⁷⁴Kr in Elliott's model with pairing: Casimir bounds

⁷⁴Kr is modelled as 16 protons and 18 neutrons in the pf shell, a finite basis of ten oscillator orbitals, outside ⁴⁰Ca. In MeV,
H = −0.01 Q·Q − 0.4 P,
where Q = Σ √(16π/5) r²Y₂ is Elliott's quadrupole operator within the shell (oscillator length 1), and P is isovector pairing, which has the eigenvalue 10 on one fully coherent L = S = 0 pair. Bound the ground-state energy E.

Bounds are rounded outwards (lower ones down, upper ones up). Gaps come from the printed numbers.

E is at least the sum of the terms' separate minima, which group theory bounds. Q·Q = 4C − 3L(L + 1) ≤ 4C, with the SU(3) Casimir C = λ² + μ² + λμ + 3λ + 3μ. The orbital symmetry is a Young diagram of 34 boxes, with at most four columns (for the four spin–isospin states), the first two holding at least 18. Its greatest C comes from giving its rows to orbitals (n_z, n_x, n_y) in an extreme order, with λ = Σ(n_z − n_x) and μ = Σ(n_x − n_y). For [4 4 4 4 4 4 4 4 2],
4·(3,0,0) + 4·(2,1,0) + 4·(2,0,1) + 4·(1,2,0) + 4·(1,1,1) + 4·(1,0,2) + 4·(0,3,0) + 4·(0,2,1) + 2·(0,1,2) = (40, 38, 24), so (λ, μ) = (2, 14) and C = 276.
The best eight of the nine diagrams are:
diagram | quanta | (λ, μ) | C | −0.04 C
[4 4 4 4 4 4 4 4 2] | (40, 38, 24) | (2, 14) | 276 | −11.04
[4 4 4 4 4 4 4 3 3] | 4·(3,0,0) + 4·(2,1,0) + 4·(1,2,0) + 4·(2,0,1) + 4·(0,3,0) + 4·(1,1,1) + 4·(0,2,1) + 3·(1,0,2) + 3·(0,1,2) = (39, 39, 24) | (0, 15) | 270 | −10.8
[4 4 4 4 4 4 4 4 1 1] | 4·(3,0,0) + 4·(2,1,0) + 4·(2,0,1) + 4·(1,2,0) + 4·(1,1,1) + 4·(1,0,2) + 4·(0,3,0) + 4·(0,2,1) + (0,1,2) + (0,0,3) = (40, 37, 25) | (3, 12) | 234 | −9.36
[4 4 4 4 4 4 4 3 2 1] | 4·(3,0,0) + 4·(2,1,0) + 4·(1,2,0) + 4·(2,0,1) + 4·(0,3,0) + 4·(1,1,1) + 4·(0,2,1) + 3·(1,0,2) + 2·(0,1,2) + (0,0,3) = (39, 38, 25) | (1, 13) | 225 | −9
[4 4 4 4 4 4 3 3 3 1] | 4·(3,0,0) + 4·(2,1,0) + 4·(2,0,1) + 4·(1,2,0) + 4·(1,1,1) + 4·(0,3,0) + 3·(1,0,2) + 3·(0,2,1) + 3·(0,1,2) + (0,0,3) = (39, 37, 26) | (2, 11) | 186 | −7.44
[4 4 4 4 4 4 4 2 2 2] | 4·(3,0,0) + 4·(2,1,0) + 4·(1,2,0) + 4·(2,0,1) + 4·(0,3,0) + 4·(1,1,1) + 4·(0,2,1) + 2·(1,0,2) + 2·(0,1,2) + 2·(0,0,3) = (38, 38, 26) | (0, 12) | 180 | −7.2
[4 4 4 4 4 4 3 3 2 2] | 4·(3,0,0) + 4·(2,1,0) + 4·(2,0,1) + 4·(1,2,0) + 4·(1,1,1) + 4·(0,3,0) + 3·(1,0,2) + 3·(0,2,1) + 2·(0,1,2) + 2·(0,0,3) = (39, 36, 27) | (3, 9) | 153 | −6.12
[4 4 4 4 4 3 3 3 3 2] | 4·(3,0,0) + 4·(2,1,0) + 4·(1,2,0) + 4·(2,0,1) + 4·(0,3,0) + 3·(1,1,1) + 3·(0,2,1) + 3·(1,0,2) + 3·(0,1,2) + 2·(0,0,3) = (38, 36, 28) | (2, 8) | 114 | −4.56

The SO(5) quasi-spin Casimir gives P = (34 − v)(12 − v)/8 + [t(t + 1) − T(T + 1)]/2, when v nucleons of isospin t are unpaired. For T ≥ 1, its greatest values are 50 at (v, t, T) = (0, 0, 1), 45 at (0, 0, 3), 40 at (2, 1, 1), 38 at (2, 1, 2) and 37 at (2, 0, 2). Together, E ≥ −11.04 − 0.4·50 = −31.04 MeV.

The density-matrix conditions DQG (⟨O†O⟩ ≥ 0 for O quadratic in the nucleon operators) and T1, T2 (⟨O†O + OO†⟩ ≥ 0 for cubic O), averaged over isospin with ⟨T²⟩ ≥ 2, treat the terms together. The caps Q·Q ≤ 1104 and P ≤ 50 can be added to them. Gaps to the best upper bound are shares of the quadrupole energy's cap, 11.04 MeV, and the relaxations' means are uncertified.
method | bound | gap | ⟨Q·Q⟩ | ⟨P⟩ | time
separate minima | ≥ −31.04 | 99% | – | – | –
DQG | ≥ −31.01 | 99% | 1128.46 | 49.29 | 0.3 s
DQG, caps | ≥ −30.93 | 98% | 1104.00 | 49.70 | 0.4 s
DQG, T1, T2 | ≥ −28.43 | 75% | 1015.76 | 45.67 | 37 s
DQG, T1, T2, caps | ≥ −28.43 | 75% | 1015.76 | 45.67 | 28 s
Hartree–Fock | ≤ −20.11 | – | 1011.98 | 25.00 | 0.3 s

The DQG optimum exceeds Q·Q's cap by 24.46. Adding one cap alone raises its bound to −30.93 for Q·Q, and the other changes nothing to these digits. With T1 and T2, the caps add nothing to these digits. In the best trial state, the terms fall short of their caps by 0.01·(1104 − 1011.98) ≈ 0.92 MeV (Q·Q) and 0.4·(50 − 25.00) ≈ 10.00 MeV (P). In all, −28.43 ≤ E ≤ −20.11 MeV, with the lower bound from the row for DQG, T1 and T2, whose own certificate isn't printed.